Building the Kantorovich potential of four atoms on 7 sites of a face-centred cubic lattice

A finite lattice model has four atoms, at most one per site. With coordinates in units of 1/√2, the sites are A (1,0,0), B (0,1,0), C (1,2,0), D (0,3,0), E (1,1,1), F (0,2,1), G (2,2,1). The soft-core pair energy 100/(1 + r⁶/64) is rounded to w = 98, 89, 70, 34 at squared distances r² = 1, 2, 3, 5. The mean occupations are ρ = A 0.6, B 0.9, C 0.4, D 0.8, E 0.6, F 0.5, G 0.2. A plan is a mixture of configurations (lists of occupied sites) with these means, and V is the least mean repulsion of any plan. No quantum state with these occupations has less.

The pair energies are
   B  C  D  E  F  G
A 98 89 34 98 70 70
B    98 89 98 98 70
C       98 98 98 98
D          70 98 70
E             98 98
F                89

Given any potential u on the sites, call a configuration's repulsion minus its sum of u its net energy. If c is the lowest of the 35 net energies, averaging gives V ≥ c + Σ u_i ρ_i. Start from the Hartree potential Σ_{j≠i} w_ij ρ_j, rounded: u = A 259, B 291, C 347, D 245, E 311, F 324, G 304. The lowest is ACFG, with c = 514 − 259 − 347 − 324 − 304 = −720, so V ≥ −720 + 1161.5 = 441.5.

If every lowest configuration has at most k atoms in a set S, but ρ(S) > k, raising u on S by δ gains δ(ρ(S) − k), until a fuller configuration ties. Each step scans many sets for an S with a large gain. It lists the configurations that are lowest, then one that ties with them soonest and its present net energy.
1. S = ABDE has ρ = 2.9 but gets 1 from ACFG. ADFG has 2 there, at 431 − 259 − 245 − 324 − 304 = −701, so δ = 19. Now u = (278, 310, 347, 264, 330, 324, 304), c = −739, V ≥ 477.6.
2. S = BDF has ρ = 2.2 but gets at most 2 from ACFG, ADFG. ABDF has 3 there, at 487 − 278 − 310 − 264 − 324 = −689, so δ = 50. Now u = (278, 360, 347, 314, 330, 374, 304), c = −839, V ≥ 487.6.
3. S = ABCDE has ρ = 3.3 but gets at most 3 from ABDF, ADFG. BCDE has 4 there, at 551 − 360 − 347 − 314 − 330 = −800, so δ = 39. Now u = (317, 399, 386, 353, 369, 374, 304), c = −956, V ≥ 499.3.
4. S = EFG has ρ = 1.3 but gets 1 from ABDF, BCDE. ADEF has 2 there, at 468 − 317 − 353 − 369 − 374 = −945, so δ = 11. Now u = (317, 399, 386, 353, 380, 385, 315), c = −967, V ≥ 502.6.
5. S = G has ρ = 0.2 but gets none from ABDF, ADEF, BCDE. ABDG has 1 there, at 431 − 317 − 399 − 353 − 315 = −953, so δ = 14. Now u = (317, 399, 386, 353, 380, 385, 329), c = −967, V ≥ 505.4.
6. S = ABCEFG has ρ = 3.2 but gets 3 from ABDF, ABDG, ADEF, BCDE. BCEF has 4 there, at 588 − 399 − 386 − 380 − 385 = −962, so δ = 5. Now u = (322, 404, 391, 353, 385, 390, 334), c = −982, V ≥ 506.4.
7. S = ABE has ρ = 2.1 but gets 2 from ABDF, ABDG, ADEF, BCDE, BCEF. ABDE has 3 there, at 487 − 322 − 404 − 353 − 385 = −977, so δ = 5. Now u = (327, 409, 391, 353, 390, 390, 334), c = −992, V ≥ 506.9.

The lowest configurations can now be mixed into ρ, and such a plan attains the bound:
probability | configuration | repulsion | sum of u
0.2 | ABDF | 98 + 34 + 70 + 89 + 98 + 98 = 487 | 1479
0.2 | ABDG | 98 + 34 + 70 + 89 + 70 + 70 = 431 | 1423
0.2 | BCDE | 98 + 89 + 98 + 98 + 98 + 70 = 551 | 1543
0.2 | BCEF | 98 + 98 + 98 + 98 + 98 + 98 = 588 | 1580
0.1 | ABDE | 98 + 34 + 98 + 89 + 98 + 70 = 487 | 1479
0.1 | ADEF | 34 + 98 + 70 + 70 + 98 + 98 = 468 | 1460
Hence V = 0.2·487 + 0.2·431 + 0.2·551 + 0.2·588 + 0.1·487 + 0.1·468 = 506.9, which is 73.74 below the mean field, Σ_{i<j} w_ij ρ_i ρ_j = 580.64. Relative to that 73.74, the gap was 89% initially, 26% after step 2, 5.8% after step 4 and 0.68% after step 6.

An error in the potential leaves the bound valid, at this price:
change | a lowest configuration | change in c | change in Σ u_i ρ_i | loss
u_B + 5 | ABDE | −5 | 4.5 | 0.5
u_B − 5 | ADEF | 0 | −4.5 | 4.5
u_D + 5 | ABDE | −5 | 4 | 1
u_D − 5 | BCEF | 0 | −4 | 4
u_A + 5 | ABDE | −5 | 3 | 2
u_A − 5 | BCDE | 0 | −3 | 3
u_E + 5 | ABDE | −5 | 3 | 2
u_E − 5 | ABDF | 0 | −3 | 3